Is Seidl's plan optimal for three particles with a Lorentzian repulsion?

On a continuous line, the unit cells from x = 0 to 13 have constant densities ρ = A 0.45, B 0.4, C 0.35, D 0.3, E 0.25, F 0.25, G 0.2, H 0.2, J 0.15, K 0.15, L 0.1, M 0.1, P 0.1. Pairs at distance d repel with w = 16/(d² + 16). V is the least mean repulsion of any plan, a joint distribution of the 3 positions with density ρ.

Bounds on V are rounded outwards (lower ones down, upper ones up), and percentages come from the printed numbers. Numbers after “at least” are rounded down, and those after “within” up, as is the constant κ.

With ∫xρ = 14.2 and ∫x²ρ = 103.70, the mean d² of a pair is at most (103.70 − 201.64/3) ≈ 36.5, which would need a fixed centre of mass. As w is falling and convex in d², V ≥ 0.914.

The running totals of ρ are 0.45, 0.85, 1.2, 1.5, 1.75, 2, 2.2, 2.4, 2.55, 2.7, 2.8, 2.9, 3. Seidl's plan puts particles where they reach t, t + 1 and t + 2, for t uniform in (0, 1), moving linearly through
t | positions | repulsion, at the unrounded positions
0 | 0, 2.43, 6 | 1.595
0.2 | 0.44, 3, 7 | 1.481
0.4 | 0.89, 3.67, 8 | 1.375
0.45 | 1, 3.83, 8.33 | 1.337
0.5 | 1.13, 4, 8.67 | 1.302
0.55 | 1.25, 4.2, 9 | 1.268
0.7 | 1.63, 4.8, 10 | 1.171
0.75 | 1.75, 5, 10.5 | 1.121
0.8 | 1.88, 5.2, 11 | 1.075
0.85 | 2, 5.4, 11.5 | 1.032
0.9 | 2.14, 5.6, 12 | 0.995
1 | 2.43, 6, 13 | 0.928
Integrating over t gives V ≤ 1.2852558. The plan would be optimal if w were convex in d, but w is concave below d ≈ 2.31. The tangent at d = 4 stays under w down to 0, and using it on that stretch makes w convex and gives V ≥ 1.2668626. The two differ because neighbours come within 2.43.

A plan on cell centres becomes a continuous one, with the same distances, when all particles slide together across their cells. This one gives V ≤ 1.300:
probability | cells | d | repulsion, rounded
0.15 | ACG | 2, 6, 4 | 0.800 + 0.308 + 0.500 = 1.608
0.05 | ADG | 3, 6, 3 | 0.640 + 0.308 + 0.640 = 1.588
0.2 | ADH | 3, 7, 4 | 0.640 + 0.246 + 0.500 = 1.386
0.05 | ADJ | 3, 8, 5 | 0.640 + 0.200 + 0.390 = 1.230
0.05 | BEJ | 3, 7, 4 | 0.640 + 0.246 + 0.500 = 1.386
0.15 | BEK | 3, 8, 5 | 0.640 + 0.200 + 0.390 = 1.230
0.05 | BEL | 3, 9, 6 | 0.640 + 0.165 + 0.308 = 1.113
0.05 | BFL | 4, 9, 5 | 0.500 + 0.165 + 0.390 = 1.055
0.1 | BFM | 4, 10, 6 | 0.500 + 0.138 + 0.308 = 0.946
0.05 | CCJ | 0, 6, 6 | 1.000 + 0.308 + 0.308 = 1.616
0.1 | CFP | 3, 10, 7 | 0.640 + 0.138 + 0.246 = 1.024

For a lower bound, take any plan and round each coordinate up or down at random, independently and without bias, to a mesh of spacing h. That adds a variance of h²/6 on average, so if w″ ≤ κ the repulsion rises by at most κh²/6 for each pair, or κh²/2 in all. Here w″ peaks at d² = 16, and κ = 0.0313 suffices. Whatever the plan, each cell's weight goes equally to its ends, giving node occupations m. So for any potential u on the nodes, the rounded plan costs at least the mesh bound, Σmu + min(repulsion − Σu), minimized over all their configurations. For h = 1, with an optimal u rounded:
x = 0, 1, 2, 3, 4, 5, 6, 7, 8, 9, 10, 11, 12, 13: m = 0.225, 0.425, 0.375, 0.325, 0.275, 0.25, 0.225, 0.2, 0.175, 0.15, 0.125, 0.1, 0.1, 0.05; u = 0.722, 0.944, 1.119, 1.121, 1.071, 1.041, 0.962, 0.761, 0.59, 0.434, 0.289, 0.171, 0.083, 0
Rounded down, Σmu is 2.5009 and the minimum is −1.219, with particles at 1, 5 and 9.

Finer meshes, with upper bounds from sliding plans across cells of side h (the best of which stands for V in gap/V), give
h | nodes | mesh bound | κh²/2, rounded up | V ≥ | V ≤ | gap/V | time
1 | 14 | 1.281 | 0.016 | 1.265 | 1.300 | 2.7% | 0.02 s
1/2 | 27 | 1.2856 | 0.0040 | 1.2816 | 1.2874 | 0.45% | 0.02 s
1/4 | 53 | 1.28505 | 0.00098 | 1.28407 | 1.28568 | 0.13% | 0.04 s
1/8 | 105 | 1.28506 | 0.00025 | 1.28481 | 1.28517 | 0.028% | 0.2 s
1/16 | 209 | 1.285032 | 0.000062 | 1.284970 | 1.285064 | 0.0073% | 1 s
1/32 | 417 | 1.2850237 | 0.0000153 | 1.2850084 | 1.2850356 | 0.0021% | 13 s

In the finest mesh plan, particles can coincide, and the centre of mass has variance 1.5, against 1.5 in Seidl's. A particle's mean distance to its nearest neighbour, by its cell, is (uncertified)
cell | A | B | C | D | E | F | G | H | J | K | L | M | P
Seidl's plan | 2.60 | 3.10 | 2.92 | 2.72 | 3.06 | 3.42 | 3.79 | 4.17 | 4.58 | 5.00 | 5.50 | 6.10 | 6.70
mesh plan | 2.68 | 3.19 | 2.58 | 2.77 | 3.12 | 3.48 | 3.72 | 4.23 | 4.58 | 5.00 | 5.50 | 6.10 | 6.70

The best of these bounds are 1.2850084 ≤ V ≤ 1.2850356, so Seidl's plan is too high by at least 0.017%. Changing the range in w = s/(d² + s), and taking the better of the mesh h = 1/16 and the bounds from Seidl's plan:
s | V ≥ | V ≤ | Seidl's plan | which is
1 | 0.1694 | 0.1695 | 0.1695 | optimal, as the tangent at d = 1 leaves w unchanged at all its distances
6.25 | 0.746233 | 0.746242 | 0.746242 | within 0.0013%, but not proved optimal
42.25 | 1.8820 | 1.8822 | 1.8946 | too high by at least 0.65%
144 | 2.4734 | 2.4735 | 2.5050 | too high by at least 1.2%